Free energy of the spin-½ XYZ model on the edge-decorated cubic lattice at T = 16

The infinite edge-decorated cubic lattice has sites A, B, C and D in each cell (x,y,z). The bonds are A–C, A–C(0,0,−1), B–C, B–C(−1,0,0), C–D, C–D(0,−1,0) and their translates, where a bare letter means cell 0. Each site has Pauli matrices X, Y, Z, and H is the sum of XᵢXⱼ + 2 YᵢYⱼ + 4 ZᵢZⱼ over bonds. Bound f = −T ln tr e^(−H/T) per site.

Bounds are rounded outwards (lower ones down, upper ones up). Gaps and their scale Δ come from the printed numbers, and Δ is rounded up.

Cover the lattice with copies of a tile of N sites. The product of their Gibbs states gives Nf ≤ −T ln tr e^(−H_tile/T) + ⟨cut bonds⟩ (Gibbs–Bogoliubov). For a lower bound, put bonds related by H's symmetries in one class, and divide each coupling in the tile by the share of its class that the tiles keep. H is then the mean of that tiling's symmetric images, and as f is concave in H, Nf is at least the scaled tile's free energy.

The tile 1 = A, 2 = B, 3 = C, 4 = D has these levels.
even number of ↓: 1 − 2√31, −7 (×2), −1 (×2), 7 − 2√7, 1 + 2√31, 7 + 2√7
odd number of ↓: −5 − 2√19, −3 − 6√3, 3 (×2), −5 + 2√19, 5 (×2), −3 + 6√3
The trace is e^(0.86) + e^(0.84) + e^(0.63) + 2e^(7/16) + 2e^(1/16) + … ≈ 18.152, and the cut bonds average zero, so f ≤ −11.5951. Scaling 1–3, 2–3, 3–4 by 2 makes the trace e^(1.71) + e^(1.67) + e^(1.27) + 2e^(7/8) + 2e^(1/8) + … ≈ 26.215, so f ≥ −13.0654.

These are the bounds from the most compact tiles found, with times that leave out that search.
N | bonds kept | f ≥ | f ≤ | time
4 | 3 of 6 | −13.0654 | −11.5951 | 0.02 s
8 | 7 of 12 | −12.7792 | −11.6764 | 0.05 s

Now order the sites by z, then y, then x, then letter. Give each a shield, a few earlier sites, and let h be its bonds to earlier sites. By strong subadditivity, f is at least the mean over sites of ⟨h⟩ − T[S(site and shield) − S(shield)]. Each term alone is at least −T ln λmax(R), where R is e^(−h/T) traced over the site.
A has the earlier neighbour C(0,0,−1), and R = 2.087. Its shield then grows by D(0,−1,0), C(−1,0,0), D(1,−1,0).
B has the earlier neighbour C(−1,0,0), and R = 2.087. Its shield then grows by A, D(0,−1,0), D(1,−1,0).
C has the earlier neighbours B, A, D(0,−1,0), and R has eigenvalues 2.087 (×4), 2.222 (×2), 2.680 (×2). Its shield then grows by D(1,−1,0).
D has the earlier neighbour C, and R = 2.087. Its shield then grows by C(0,1,−1), D(−1,0,0), C(0,2,−1).
So −4 ln(2.087 × 2.087 × 2.680 × 2.087) gives f ≥ −12.78. The Markov entropy decomposition instead minimizes that mean over density matrices that agree wherever their images under H's symmetries overlap, with shields grown to k sites. Its gap to the best tiling's f ≤ −11.6764 is given relative to Δ = 1.02, the most that the best lower bound lets f lie below −T ln 2.
k | unknown averages | f ≥ | gap/Δ | time
1 | 15 | −12.4338 | 74% | 0.2 s
2 | 21 | −12.1340 | 45% | 0.1 s
3 | 84 | −12.1187 | 43% | 0.5 s
4 | 399 | −12.1098 | 42% | 2 s

These are some uncertified averages in the density matrices that attain those bounds, with a dash where none of them holds the sites.
average | k = 1 | k = 2 | k = 4
⟨XX⟩ on A, C | −0.091 | −0.088 | −0.089
⟨YY⟩ on A, C | −0.149 | −0.132 | −0.134
⟨ZZ⟩ on A, C | −0.348 | −0.272 | −0.255
⟨ZZ⟩ on A, D(0,−1,0) | 0.762 | 0.126 | 0.072
⟨ZZ⟩ on C(0,0,−1), D(0,−1,0) | – | −0.199 | −0.061
⟨ZZ⟩ on C, C(0,1,−1) | – | 0.669 | 0.212

With translations as the only lattice symmetry, k = 3 gives −12.1443. For comparison, the high-temperature series −T ln 2 − (63/4)T⁻¹ − 12T⁻² + (1281/8)T⁻³ is no bound. It is set beside the bounds on f here.
T | k = 3 ≥ | tiles ≤ | series
64 | −44.611 | −44.506 | −44.610
32 | −22.684 | −22.472 | −22.680
16 | −12.119 | −11.676 | −12.083
8 | −7.688 | −6.677 | −7.389
4 | −6.670 | −4.698 | −4.958